12 to 44 fermions held together by a Yukawa potential

N identical fermions move in the three-dimensional continuum at zero total momentum, with H = Σpᵢ²/2m + Σv(rᵢⱼ) over all pairs and v(r) = −exp(−0.05r)/r. Units are ħ = m = 1. They have three spin states. Bound the bottom E of the spectrum when these hold 4 + 4 + 4, 10 + 10 + 9 or 15 + 15 + 14 particles.

Bounds are rounded outwards (lower ones down, upper ones up), with each boson energy in the summary rounded up. Gaps come from the printed numbers.

Pairs. At zero total momentum H is the sum over pairs of ap² + v with a = 2/N (Hall–Post), so an even pair is above that operator's lowest even level, and an odd pair above its lowest odd one (0 if there is none). Even pairs outnumber odd ones by at most Σ(column − row) over the Young diagram whose columns are the spin populations.
Stars. H is also half the sum, over each choice of a central particle, of the others moving independently around it in ap² + v with a = 1/(N − 1) (Lévy-Leblond). They must fill its levels by Pauli's rule. Let Fₙ be the sum of the lowest n states; labels such as 1p count the levels within a partial wave. A spin state with n particles then contributes [(N − n)Fₙ + nFₙ₋₁]/2.
Upper bounds come from determinants of oscillator orbitals, the lowest being exp(−r²/2s), filled in the order x, y, z, xx, xy, xz, yy, …. With Q quanta, their internal kinetic energy is (Q + (3/2)(N − 1))/2s, and their potential energy is a sum of Talmi integrals Iₖ, the means of v in the densities r²ᵏ exp(−r²/2s). As v is concave in r², any tangent α + λr² lies above it, and that solvable problem bounds E from the same side (envelope theory).

N = 4 + 4 + 4. At a = 1/6 the even and odd levels are at least −1.451 and −0.328. The diagram gives −6, so at least 36 of the 66 pairs are odd, and E ≥ 30 × (−1.451) + 36 × (−0.328) ≥ −55.34. At a = 1/11 the lowest states are at or above −2.701 (1s) and −0.639 (2s, 1p ×3), so E ≥ 12 F₄ + 6 F₃ = 12 × (−4.618) + 6 × (−3.979) ≥ −79.29. The determinant has Q = 9 and ⟨H⟩ = 12.75/s + (93/4)I₀ + (63/2)I₁ + (45/4)I₂. At s = 0.406, I₀, I₁, … ≈ −1.20346, −0.786460, −0.619821, so ⟨H⟩ ≈ 31.404 − 59.727 and E ≤ −28.32. The tangent at r = 1.8 has α ≈ −0.7845 and λ ≈ 0.08541, so E ≤ 66α + 25.5√(24λ) ≤ −15.26.

N = 10 + 10 + 9. At a = 2/29 the even and odd levels are at least −3.576 and −0.858. The diagram gives −98, so at least 252 of the 406 pairs are odd, and E ≥ 154 × (−3.576) + 252 × (−0.858) ≥ −767. At a = 1/28 the lowest states are at or above −6.951 (1s), −1.701 (2s, 1p ×3) and −0.729 (3s, 2p ×3, 1d ×5), so E ≥ 19 F₁₀ + 20 F₉ + 4.5 F₈ = 19 × (−17.400) + 20 × (−16.671) + 4.5 × (−15.942) ≥ −736. The determinant has Q = 43 and ⟨H⟩ = 42.5/s + (5497/64)I₀ + (2987/16)I₁ + (59/32)I₂ + (1491/16)I₃ + (2457/64)I₄. At s = 0.156, I₀, I₁, … ≈ −1.9709, −1.2978, −1.0286, −0.87490, −0.77244, so ⟨H⟩ ≈ 272.4 − 524.6 and E ≤ −252. The tangent at r = 1.27 has α ≈ −1.132 and λ ≈ 0.2436, so E ≤ 406α + 85√(58λ) ≤ −140.

N = 15 + 15 + 14. At a = 1/22 the even and odd levels are at least −5.451 and −1.326. The diagram gives −258, so at least 602 of the 946 pairs are odd, and E ≥ 344 × (−5.451) + 602 × (−1.326) ≥ −2674. At a = 1/43 the lowest states are at or above −10.701 (1s), −2.638 (2s, 1p ×3), −1.146 (3s, 2p ×3, 1d ×5) and −0.624 (4s), so E ≥ 29 F₁₅ + 30 F₁₄ + 7 F₁₃ = 29 × (−32.191) + 30 × (−31.567) + 7 × (−30.421) ≥ −2094. The determinant has Q = 87 and ⟨H⟩ = 75.75/s + ⟨V⟩. At s = 0.105, ⟨H⟩ ≈ 721.4 − 1396.9 and E ≤ −675. The tangent at r = 1.13 has α ≈ −1.278 and λ ≈ 0.3460, so E ≤ 946α + 151.5√(88λ) ≤ −373.

Summary. The first bound puts every pair in the even level. The gap is between the best lower bound and the upper one, relative to the size of the lower bound.
N | no Pauli rule | parity | stars | upper bound | gap
4 + 4 + 4 | −95.77 | −55.34 | −79.29 | −28.32 | 49% (parity)
10 + 10 + 9 | −1452 | −767 | −736 | −252 | 66% (stars)
15 + 15 + 14 | −5157 | −2674 | −2094 | −675 | 68% (stars)
Subtracting the energy of a Gaussian state of as many bosons proves that antisymmetry costs at least −55.34 + 80.77 = 25.43 for N = 12, −736 + 1229 = 493 for N = 29 and −2094 + 4369 = 2275 for N = 44.